Temple's bound with a proved gap for a 12-site piece of the triangular lattice in the Hubbard model

The sites, with one orbital each, lie on a triangular grid:

 1   2   3   4
   5   6   7   8
     9  10
      11  12

The 22 nearest-neighbour bonds are 1–2–3–4, 5–6–7–8, 9–10–11–12, 1–5, 2–5, 2–6, 3–6, 3–7, 4–7, 4–8, 5–9, 6–9, 6–10, 7–10, 9–11 and 10–12. The Hamiltonian is H = −t Σ hᵢⱼ + U Σ nᵢ↑nᵢ↓, where hᵢⱼ = Σσ (c†ᵢσ cⱼσ + h.c.) hops along a bond. Here t = 1 and U = 3, so energies are in units of t.

With six electrons and total spin 0, this finite lattice model has 15,730 multiplets, with energies E₀ ≤ E₁ ≤ …. We bound E₀ from both sides, using only products of the Hamiltonian with vectors.

Bounds are rounded outwards: lower ones (including Temple's ρ) down, and upper ones (the mean energies) up. Differences and percentages come from the printed numbers.

Temple's inequality says that a state with mean energy m and variance σ² gives E₀ ≥ m − σ²/(ρ − m), provided that m < ρ ≤ E₁. It follows from ⟨(H − E₀)(H − ρ)⟩ ≥ 0. A Ritz value for E₁ is an upper bound, so it can't serve as ρ. But the repulsion is positive, so no level Eⱼ falls as U grows, and at U = 0 all are known. The one-electron levels are −4.1371, −2.3717, −2.2073, −0.5117, −0.3728, 0.2960, 0.8413, 1, 1.5365, 1.7189, 2 and 2.2080. Listing their occupations from the lowest up, the free singlets begin:

level | occupations | energy
E₀ | 222 | −17.4322
E₁ | 2211 | −15.7366
E₂ | 22101 | −15.5977
E₃ | 2121 | −15.5722
E₄ | 21201 | −15.4333
E₅ | 221001 | −14.9289
E₆ | 212001 | −14.7645
E₇ | 2210001 | −14.3836

The free E₁ gives ρ = −15.737, but at U = 3 the best trial state has m = −15.6368076, which is above it. So start from E₇ ≥ −14.384 and raise U in steps, with the start and the steps planned from the numerical low spectrum up to the final U. Eⱼ ≥ x means that at most j levels lie below x, so finding i of them in a window under x leaves at most j − i below the window, there and at all larger U. Residuals verify each value to 10⁻⁴ (0.7 s in all, without the planning).

U | known | eigenvalues found below that | conclusion
0.4 | E₇ ≥ −14.384 | −14.4142 | E₆ ≥ −14.415
0.65 | E₆ ≥ −14.415 | −14.4194 | E₅ ≥ −14.420
1.35 | E₅ ≥ −14.420 | −14.4344 | E₄ ≥ −14.435
1.6 | E₄ ≥ −14.435 | −14.4562, −14.5469, −14.6381 | E₁ ≥ −14.639

So ρ = −14.639 is valid at U = 3, whereas such a chain from E₅ or E₆ is estimated to end near −15.28 or −15.14. The trial states are Lanczos vectors grown from the free ground singlet, which has Σ⟨nᵢ↑nᵢ↓⟩ = 0.03236 + 2×0.08645 + 2×0.05137 + 2×0.07333 + 0.05756 + 2×0.10414 + 2×0.03095 = 0.78240, and so m ≈ −17.4322 + 3×0.78240. The tridiagonal matrix begins with −15.09, −5.97, −1.13, −1.44, 2.97 on its diagonal and 2.18, 3.35, 6.27, 7.06 beside it. Lehmann's bound is Temple's for the vector of the same Krylov space that makes it highest. Widths are shares of the 0.552 that m gains in all.

Lanczos steps | m ≥ E₀ | σ² | ρ − m | Temple | width | Lehmann | width
0 | −15.085 | 4.75 | 0.446 | −25.8 | 1941% | −25.8 | 1941%
1 | −15.579 | 0.549 | 0.940 | −16.17 | 107% | −16.11 | 96%
2 | −15.620 | 0.119 | 0.981 | −15.75 | 24% | −15.718 | 18%
3 | −15.6313 | 0.0466 | 0.9923 | −15.679 | 8.6% | −15.662 | 5.6%
4 | −15.63466 | 0.0183 | 0.99566 | −15.654 | 3.5% | −15.646 | 2.1%
6 | −15.63659 | 0.00172 | 0.99759 | −15.6384 | 0.33% | −15.6377 | 0.20%
8 | −15.63678 | 0.000214 | 0.99778 | −15.63700 | 0.040% | −15.63692 | 0.025%
10 | −15.636804 | 0.0000286 | 0.997804 | −15.636833 | 0.0053% | −15.636821 | 0.0031%
12 | −15.6368076 | 0.0000038 | 0.9978076 | −15.636812 | 0.00080% | −15.636810 | 0.00043%

Taking E₀ ≈ −15.6368076, after one step the upper bound is off by 0.058 and Temple's by 0.53. The inequality allows the admixed states to sit at ρ, 0.998 above E₀, while their typical excitation energy σ²/(m − E₀) is 0.549/0.058 ≈ 9.5. The numerical E₁ ≈ −13.942 in place of ρ would narrow Temple's last bracket by a factor of 1.70. Temple's last bound is −15.636812, and Lehmann's best gives −15.636810 ≤ E₀ ≤ −15.6368076. This singlet is nondegenerate, with the next at least 0.9978076 higher.